Quantum Max Cut on a pair of 6-rings joined by one bond

On 12 qubits, hᵢⱼ = (1 − SWAPᵢⱼ)/2 projects on a singlet. Bound the top eigenvalue λ of Σ hᵢⱼ over the 13 edges 1–2, 1–6, 1–7, 2–3, 3–4, 4–5, 5–6, 7–8, 7–12, 8–9, 9–10, 10–11, 11–12.

Bounds are rounded outwards (lower ones down, upper ones up). Percentages come from the printed bounds, and the share of λ that the matching achieves is rounded down.

Any state's score bounds λ from below. A maximum cut, {1,3,5,8,10,12} | {2,4,6,7,9,11}, takes every edge, and scores 13/2 as a product state. Singlets on the matching 1–6, 2–3, 4–5, 7–12, 8–9, 10–11 leave 1/4 on the other edges, and score 6 + 7/4 = 7.75.

From above, a star of d edges has Σh ≤ (d+1)/2, so the positive parts of 2⟨h⟩ − 1 form a fractional matching. Its dual, yᵢ + yⱼ ≥ 1 with y = 1 on {1,3,5,7,9,11} (0 elsewhere), gives λ ≤ (13 + 6)/2 = 9.5.

Squares of Hermitian operators are nonnegative, and expand by h² = h and {hᵢⱼ, hᵢₖ} = (hᵢⱼ + hᵢₖ − hⱼₖ)/2. Images are under the 8 symmetries generated by (8 12)(9 11), (2 6)(3 5) and (1 7)(2 8)(3 9)(4 10)(5 11)(6 12).
  (5 − 3(h₁,₂ + h₁,₆) − h₁,₇)² = 25 − 15(h₁,₂ + h₁,₆) − 6h₁,₇ − 4.5h₂,₆ − 1.5(h₂,₇ + h₆,₇), weight 4, 2 images
  (7 − 4(h₁,₂ + h₁,₆) − 2h₁,₇)² = 49 − 28(h₁,₂ + h₁,₆) − 16h₁,₇ − 8h₂,₆ − 4(h₂,₇ + h₆,₇), weight 3, 2 images
  (3 − 2(h₂,₃ + h₃,₄))² = 9 − 6(h₂,₃ + h₃,₄) − 2h₂,₄, weight 24, 4 images
The weighted sum is ≥ 0, with constant 2×4×25 + 2×3×49 + 4×24×9 = 1358. Dropping non-edges, each coefficient of −h should reach 144:
  1–2, 1–6, 7–8, 7–12: 4×15 + 3×28 = 144
  1–7: 2×4×6 + 2×3×16 = 144
  2–3, 5–6, 8–9, 11–12: 24×6 = 144
  3–4, 4–5, 9–10, 10–11: 24×6 = 144
So λ ≤ 1358/144 < 9.4306.

Diagonalization certifies 8.95868 ≤ λ ≤ 8.95869. Measured from the lower end, the stars are 6.0% off and these squares 5.3%. At level k of a hierarchy, a semidefinite program finds the best sum of squares of degree-k polynomials in Paulis or swaps:
  Pauli level 1 (19 moments): λ ≤ 13.0001, 45% off
  swap level 1 (290 moments, 0.1 s): λ ≤ 9.0148, 0.63% off
  Pauli level 2 (290 moments, 0.2 s): λ ≤ 8.9652, 0.073% off
  swap level 1 plus products of two edges (591 moments, 0.5 s): λ ≤ 8.95873, <0.001% off

Uncertified ⟨h⟩ at swap level 1 (in brackets, the top eigenstate), for one edge of each symmetry class: 0.68 (0.69) on 1–2, 0.52 (0.47) on 1–7, 0.73 (0.72) on 2–3, 0.71 (0.71) on 3–4.

Total spin 6 scores 0. For each lower total spin S, the top eigenvalue, and its bound from swap level 1 with ⟨hS²⟩ = S(S+1)⟨h⟩ imposed:
  S = 5, irrep [11,1], dimension 12 − 1 = 11: x/2 ≈ 2.421, where x⁴ − 10x³ + 31x² − 30x + 4 = 0; bound 2.434
  S = 4, irrep [10,2], dimension 66 − 12 = 54: 4.347; bound 4.695
  S = 3, irrep [9,3], dimension 220 − 66 = 154: 6.102; bound 6.572
  S = 2, irrep [8,4], dimension 495 − 220 = 275: 7.585; bound 7.931
  S = 1, irrep [7,5], dimension 792 − 495 = 297: 8.434; bound 8.777
  S = 0, irrep [6,6], dimension 924 − 792 = 132: 8.959; bound 9.013
Only S = 0 has a bound reaching λ.

By the printed squares alone, the matching achieves 7.75/9.4306 ≥ 82.1% of λ.